Testing six moments of three boson modes

The a are boson annihilation operators. Does any state have these means?
  (a) ⟨a₂†a₂⟩ = 0.5, ⟨a₃†a₃⟩ = 0.15, ⟨a₁a₂a₃⟩ = −0.3, ⟨a₂†a₃†a₁⟩ = 0.2, ⟨a₃†a₁²a₃⟩ = 0.2, ⟨a₁†a₃†a₁a₃⟩ = 0.2
  (b) ⟨a₂†a₂⟩ = 0.35, ⟨a₃†a₃⟩ = 0.25, ⟨a₁a₂a₃⟩ = −0.1, ⟨a₂†a₃†a₁⟩ = −0.4, ⟨a₃†a₁²a₃⟩ = −0.2, ⟨a₁†a₃†a₁a₃⟩ = 0.15
  (c) ⟨a₂†a₂⟩ = 1.48, ⟨a₃†a₃⟩ = 2.16, ⟨a₁a₂a₃⟩ = 0.1, ⟨a₂†a₃†a₁⟩ = 1.18, ⟨a₃†a₁²a₃⟩ = −0.8, ⟨a₁†a₃†a₁a₃⟩ = 0.28
  (d) ⟨a₂†a₂⟩ = 0.04, ⟨a₃†a₃⟩ = 0.36, ⟨a₁a₂a₃⟩ = 0.2, ⟨a₂†a₃†a₁⟩ = 0.34, ⟨a₃†a₁²a₃⟩ = −0.2, ⟨a₁†a₃†a₁a₃⟩ = 0.12

(a) For A = x₁·a₂† + x₂·a₁†a₃ + x₃·a₁a₃ with real x, every state has ⟨A†A⟩ = xᵀMx ≥ 0. Here Mᵢⱼ is the real part of ⟨Oᵢ†Oⱼ⟩, for the operators O in A. The given means are real, so the adjoint of each operator has the same mean:
  M₁₁ = 1 + ⟨a₂†a₂⟩; M₁₂ = ⟨a₂†a₃†a₁⟩; M₁₃ = ⟨a₁a₂a₃⟩
  M₂₂ = ⟨a₃†a₃⟩ + ⟨a₁†a₃†a₁a₃⟩; M₂₃ = ⟨a₃†a₁²a₃⟩
  M₃₃ = ⟨a₁†a₃†a₁a₃⟩
With the given numbers, M = [[1.5, 0.2, −0.3], [0.2, 0.35, 0.2], [−0.3, 0.2, 0.2]]. No principal 2 × 2 minor is negative. Completing squares,
  20xᵀMx = (−3x₁ + 2x₂ + 2x₃)² + (1/3)(10x₁ + 3x₂)² − (37/3)x₁².

The squared forms are independent, so a negative coefficient makes xᵀMx negative for some x, and no state has these means. For example, A = a₂† + 3a₁a₃ − 2a₁†a₃ demands 1 + ⟨a₂†a₂⟩ + 4⟨a₃†a₃⟩ + 6⟨a₁a₂a₃⟩ − 4⟨a₂†a₃†a₁⟩ − 12⟨a₃†a₁²a₃⟩ + 13⟨a₁†a₃†a₁a₃⟩ ≥ 0, but 1 + 0.5 + 4·0.15 + 6·(−0.3) − 4·0.2 − 12·0.2 + 13·0.2 = −0.3.

(b) With the given numbers, M = [[1.35, −0.4, −0.1], [−0.4, 0.4, −0.2], [−0.1, −0.2, 0.15]]. Completing squares,
  20xᵀMx = 2(−2x₁ + 2x₂ − x₃)² + (−6x₁ + x₃)² − 17x₁².

No state has these means: A = a₂† + 2a₁a₃ + 2a₁†a₃ demands 1 + ⟨a₂†a₂⟩ + 4⟨a₃†a₃⟩ + 4⟨a₁a₂a₃⟩ + 4⟨a₂†a₃†a₁⟩ + 8⟨a₃†a₁²a₃⟩ + 8⟨a₁†a₃†a₁a₃⟩ ≥ 0, but 1 + 0.35 + 4·0.25 + 4·(−0.1) + 4·(−0.4) + 8·(−0.2) + 8·0.15 = −0.05.

(c) With the given numbers, M = [[2.48, 1.18, 0.1], [1.18, 2.44, −0.8], [0.1, −0.8, 0.28]]. Completing squares,
  50xᵀMx = (1/14)(5x₁ − 40x₂ + 14x₃)² + (27/14)(19x₁ + 2x₂)² − 574x₁².

No state has these means: A = a₂† − 3a₁a₃ − a₁†a₃ demands 1 + ⟨a₂†a₂⟩ + ⟨a₃†a₃⟩ − 6⟨a₁a₂a₃⟩ − 2⟨a₂†a₃†a₁⟩ + 6⟨a₃†a₁²a₃⟩ + 10⟨a₁†a₃†a₁a₃⟩ ≥ 0, but 1 + 1.48 + 2.16 − 6·0.1 − 2·1.18 + 6·(−0.8) + 10·0.28 = −0.32.

(d) With the given numbers, M = [[1.04, 0.34, 0.2], [0.34, 0.48, −0.2], [0.2, −0.2, 0.12]]. Completing squares,
  50xᵀMx = (2/3)(5x₁ − 5x₂ + 3x₃)² + (1/66)(101x₁ + 22x₂)² − (2623/22)x₁².

No state has these means: A = a₂† − 2a₁a₃ − a₁†a₃ demands 1 + ⟨a₂†a₂⟩ + ⟨a₃†a₃⟩ − 4⟨a₁a₂a₃⟩ − 2⟨a₂†a₃†a₁⟩ + 4⟨a₃†a₁²a₃⟩ + 5⟨a₁†a₃†a₁a₃⟩ ≥ 0, but 1 + 0.04 + 0.36 − 4·0.2 − 2·0.34 + 4·(−0.2) + 5·0.12 = −0.28.